Electrons at fillings 1/6, 1/3 and 1/2 of graphene's N = 1 Landau level, near a weaker dielectric

Spin-polarized electrons on the infinite plane are confined to graphene's N = 1 Landau level, with ν particles per flux quantum. Lengths are in magnetic lengths ℓ, and energies in e²/ℓ. A half-space with 0.25 times the host's permittivity begins at distance 0.3, which gives each unit charge an image 0.6. The pair potential is v(r) = 1/r + 0.6/√(r² + 0.36), with transform v̂(k) = 2π(1 + 0.6 exp(−0.6k))/k. The level's form factor is F = 1 − (1/4)x, with x = k². We bound ε, the least interaction energy per particle less the uniform mean field, in this projected model.

Bounds are rounded outwards: lower ones and their terms down, and upper ones (the trial states' energies) up. Gaps and percentages come from the printed numbers.

The guiding centres Rⱼ have a structure factor s = ⟨|Σⱼ exp(ik·Rⱼ)|²⟩/N ≥ 0, averaged over angles and without the mean density's peak. Write x = k² and [f] = ∫s f exp(−x/2) dx. A particle has on average aₘ = 2ν − 2(−1)ᵐ + [Lₘ] ≥ 0 partners of relative angular momentum m, with Laguerre's Lₘ(x). The statistics make aₘ = 0 for even m. With U = (1 − (1/4)x)² v̂/(4π), ε = ε₀ + [U]/2, where ε₀ = −½∫U exp(−x/2) dx = −0.62117, rounded down. Since s ≥ 0, any W ≤ U has [W] ≤ [U]. A certificate is a W whose moment the constraints bound from below. Interval arithmetic proves each inequality for all x > 0.

Those are the pair constraints. For three-fermion operators O, ⟨O†O + OO†⟩ ≥ 0 gives matrix conditions on the same unknowns. T2 is for a pair with odd m and a hole with angular momentum j about it, up to some m + j. Its diagonal is aₘ/4 + [ψ] ≥ 1, where ψ = 2(i!/(i + l)!) xˡ Lᵢ⁽ˡ⁾(x)² exp(−x/2), i = min(m, j) and l = |m − j|. T1 is for three particles, up to some total angular momentum, and starts with 3a₁ + a₃ ≥ 16 − 16/(3ν).

ν = 1/6.
W = 0.4662L₀ + 0.2396L₁ + 0.1208L₂ + 0.0466L₃ + 0.0172L₄ + 0.0055L₅ = 0.8959 − 0.7173x + 0.4188x²/2 − 0.1704x³/6 + 0.0447x⁴/24 − 0.0055x⁵/120 ≤ U

x | 0.5 | 1 | 1.4 | 2 | 5.3 | 7 | 13.3
U | 0.7539 | 0.3739 | 0.2312 | 0.1111 | 0.0264 | 0.1193 | 0.7910
W | 0.5862 | 0.3614 | 0.2311 | 0.1000 | 0.0261 | 0.0957 | 0.7855

So [W] = 0.625 − 1.7918ν + 0.2396a₁ + 0.0466a₃ + 0.0055a₅, and ε ≥ −0.62117 + 0.16318 = −0.45799.

ν = 1/3. Use T2 for m = 1 and j = 2, with ψ = x(2 − x)² exp(−x/2). The optimum with pair constraints alone violates it, with a₁/4 + [ψ] = 0.851.
W = 0.2898L₀ + 0.1345L₁ + 0.0448L₂ + 0.0044L₃ + 0.0256ψ = 0.4735 − 0.2373x + 0.058x²/2 − 0.0044x³/6 + 0.0256ψ ≤ U

x | 0.5 | 1 | 2.4 | 4 | 6 | 12.9
U | 0.7539 | 0.3739 | 0.0639 | 0 | 0.0581 | 0.7371
W | 0.3844 | 0.2800 | 0.0638 | −0.0032 | 0.0577 | 0.7260

So [W] = 0.417 − 0.947ν + 0.1281a₁ + 0.0044a₃ + 0.0256(a₁/4 + [ψ] − 1), and ε ≥ −0.6212 + 0.0506 = −0.5706.

ν = 1/2. Use T2 for m = 1 and j = 4, with ψ = (1/12)x³(4 − x)² exp(−x/2). The optimum with pair constraints alone violates it, with a₁/4 + [ψ] = 0.583.
W = 0.419L₀ + 0.24475L₁ + 0.1L₂ + 0.077L₃ + 0.026L₄ − 0.003L₆ + 0.055ψ = 0.86375 − 0.76175x + 0.442x²/2 − 0.121x³/6 − 0.019x⁴/24 + 0.018x⁵/120 − 0.003x⁶/720 + 0.055ψ ≤ U

x | 0.5 | 1 | 2.4 | 5 | 7 | 10 | 18.9
U | 0.7539 | 0.3739 | 0.0639 | 0.0162 | 0.1193 | 0.3878 | 1.666
W | 0.5410 | 0.3272 | 0.0635 | 0.0150 | 0.0006 | −0.7920 | 0.6122

So [W] ≥ 0.0424 + 0.055(a₁/4 + [ψ] − 1) + 0.077(3a₁ + a₃ − 16/3), and ε ≥ −0.6212 + 0.0212 = −0.6000.

Upper bounds come from Hartree–Fock states. Uniform occupation gives νε₀, and each density wave adds its direct energy less its exchange.

State | ν = 1/6 | ν = 1/3 | ν = 1/2
uniform occupation | −0.1035 | −0.207 | −0.310
stripes | −0.3675 (period 5.4) | −0.463 (period 4.4) | −0.512 (period 4.2)
triangular Wigner crystal | −0.4317 | −0.509 | −0.528
triangular crystal of 2-particle bubbles | −0.2762 | −0.450 | −0.517
triangular crystal of 3-particle bubbles | – | −0.379 | −0.493

Optimized lower bounds follow, first from the pair constraints up to a given m, and last with one group of them left out.

Constraints | ν = 1/6 | ν = 1/3 | ν = 1/2 | Time
s ≥ 0 alone | −0.6212 | −0.622 | −0.622 | –
m ≤ 1 | −0.5680 | −0.607 | −0.622 | 0.04 s
m ≤ 3 | −0.4777 | −0.575 | −0.622 | 0.04 s
m ≤ 5 | −0.4579 | −0.575 | −0.622 | 0.05 s
m ≤ 7 | −0.4524 | −0.575 | −0.617 | 0.06 s
m ≤ 11 | −0.4514 | −0.573 | −0.616 | 0.09 s
m ≤ 15 | −0.4513 | −0.572 | −0.616 | 0.1 s
m ≤ 19 | −0.4511 | −0.572 | −0.616 | 0.1 s
pairs and T1 to 15 | −0.4511 | −0.572 | −0.592 | 0.2 s
pairs and T2 to 4 | −0.4511 | −0.569 | −0.614 | 0.1 s
pairs and T2 to 10 | −0.4510 | −0.559 | −0.586 | 0.3 s
pairs and T1 to 15 and T2 to 16 | −0.4505 | −0.556 | −0.584 | 1.2 s
m ≤ 19 without the statistics' zeros | −0.4512 | −0.574 | −0.620 | –
m ≤ 19 without aₘ ≥ 0 | −0.6127 | −0.615 | −0.617 | –

With gaps relative to the best trial state's gain over uniform occupation:
At ν = 1/6, −0.4505 ≤ ε ≤ −0.4317 (5.7%); T1 and T2 close 3.1% of the gap that pairs leave.
At ν = 1/3, −0.556 ≤ ε ≤ −0.509 (16%); T1 and T2 close 25% of the gap that pairs leave.
At ν = 1/2, −0.584 ≤ ε ≤ −0.528 (26%); T1 and T2 close 36% of the gap that pairs leave.

The first amplitudes at the relaxations' optima are uncertified, and 0 means under 0.0005.

m | 1 | 3 | 5 | 7
pseudopotential Vₘ | 0.744 | 0.464 | 0.358 | 0.302
ν = 1/6: aₘ with pair constraints | 0 | 0 | 0 | 0
with T1 and T2 | 0 | 0 | 0 | 0
in the best trial state | 0.002 | 0.05 | 0.29 | 0.81
ν = 1/3: aₘ with pair constraints | 0 | 0.38 | 4.95 | 0.90
with T1 and T2 | 0 | 1.48 | 2.35 | 1.25
in the best trial state | 0.28 | 1.40 | 2.08 | 1.52
ν = 1/2: aₘ with pair constraints | 0.17 | 4.60 | 1.67 | 0
with T1 and T2 | 0.71 | 3.20 | 2.04 | 1.28
in the best trial state | 1.18 | 2.57 | 1.99 | 1.50